Saturation field of competing exchange on the Shastry–Sutherland lattice with centred triangles, J = (0.5, 0.5, −1, 1)

Spins 1/2 sit on the infinite Shastry–Sutherland lattice with centred triangles. Its 2D cell has eight sites (A1 to A4, B1 to B4), and A2(0,−1) is A2 shifted by (0,−1) cells. Each cell's 22 bonds form four symmetry classes:
class 1, J₁ = 0.5: A1–A2, A1–A2(0,−1), A1–A3, A1–A3(1,0), A2–A4, A2–A4(1,0), A3–A4, A3–A4(0,−1) (making a connected net)
class 2, J₂ = 0.5: A1–A4, A2–A3(1,1) (making dimers)
class 3, J₃ = −1: A1–B3, A2–B1, A3–B2, A4–B4 (spokes, making dimers)
class 4, J₄ = 1: A1–B1, A1–B2, A2–B3(0,1), A2–B4(1,0), A3–B3(−1,0), A3–B4(0,−1), A4–B1, A4–B2 (spokes, making squares)
H = Σ J Sᵢ·Sⱼ − h Σ Sᶻᵢ counts each bond once, with ħ = 1. Bound h*, the least h at which the fully polarized state is a ground state.

Bounds are rounded outwards (lower ones down, upper ones up), and a tiny safety margin can shift even round values. Gaps come from the printed bounds.

Let p₁, p₂, p₃, p₄ average the singlet projector Π = 1/4 − S·S by class, and n average ν = 1/2 − Sᶻ. A cell's energy exceeds the polarized state's by −4p₁ − p₂ + 4p₃ − 8p₄ + 8hn. Since 0 ≤ Πᵢⱼ ≤ νᵢ + νⱼ, and the antiferromagnetic couplings sum to 4.5 at A1 and 2 at B1, h* ≤ 4.5.

Give a magnon, or one flipped spin, the amplitudes u = 2, −2, −2, 2, −1, −1, 1, 1 on A1, A2, A3, A4, B1, B2, B3, B4 in every cell. A bond's Π is then (Δu)²/2, and by class Σ(Δu)² is 8 × 4² = 128, 0, 4 × 1² = 4 and 8 × 3² = 72. So h* ≥ (0.5 × 128 − 4 + 72)/(2 × 20) = 33/10 = 3.3.

This optimized state lies below the polarized one for h under its entry, by interval arithmetic.
state | h* ≥
one magnon, with Bloch phases (0°, 0°) per cell | 3.302
A search for compact bound states of two, three or four magnons found none that beats one magnon.

Spread the coefficients of −4p₁ − p₂ + 4p₃ − 8p₄ + 8hn over a cluster to make an operator W, perhaps with added terms whose weights cancel over equivalent places. If W ≥ 0, then summing its symmetry copies shows that no state lies below the polarized one, so h* ≤ h. Here is one of 12 clusters tried with tuned weights, the best trade-off of bound and simplicity in its size range:
I, a class-2 bond with four of its ten neighbours: A1, A4, B1, B2, A2, A3
The table has the best h at which a search by Newton's method certified each, to 0.001, with the number of free weights in brackets.
cluster | sites | equal weights | tuned weights | added pair terms | added three-site terms | gap relative to 3.302 | seconds
I | 6 | 4.001 | 3.303 (1) | none free | none free | 0.030% | 0.6

At h = 3.31, number the sites of I from 1 to 6 and share out these weights evenly:
Π, class 1, total −4: −4 over 1–5, 1–6, 2–5, 2–6
Π, class 2, total −1: −1 over 1–2
Π, class 3, total 4: 4 over 3–5, 4–6
Π, class 4, total −8: −8 over 1–3, 1–4, 2–3, 2–4
ν, A sites, total 13.24: 10.14 over 1, 2; 3.1 over 5, 6
ν, B sites, total 13.24: 13.24 over 3, 4
With 1 to 6 flipped spins, W's lowest levels are 0.0081, 1.3, 3.9, 8.3, 16, 26. Interval Cholesky factorization proves W ≥ 0.0081 outside the polarized state, where it vanishes, so h* ≤ 3.31. The table's 3.303 comes from a separate certificate at that h, with the weights tuned to seven decimals.

The best upper bound is the table's entry for I with tuned weights, whose certificate isn't printed. So 3.302 ≤ h* ≤ 3.303. The two sides are only 0.001 apart.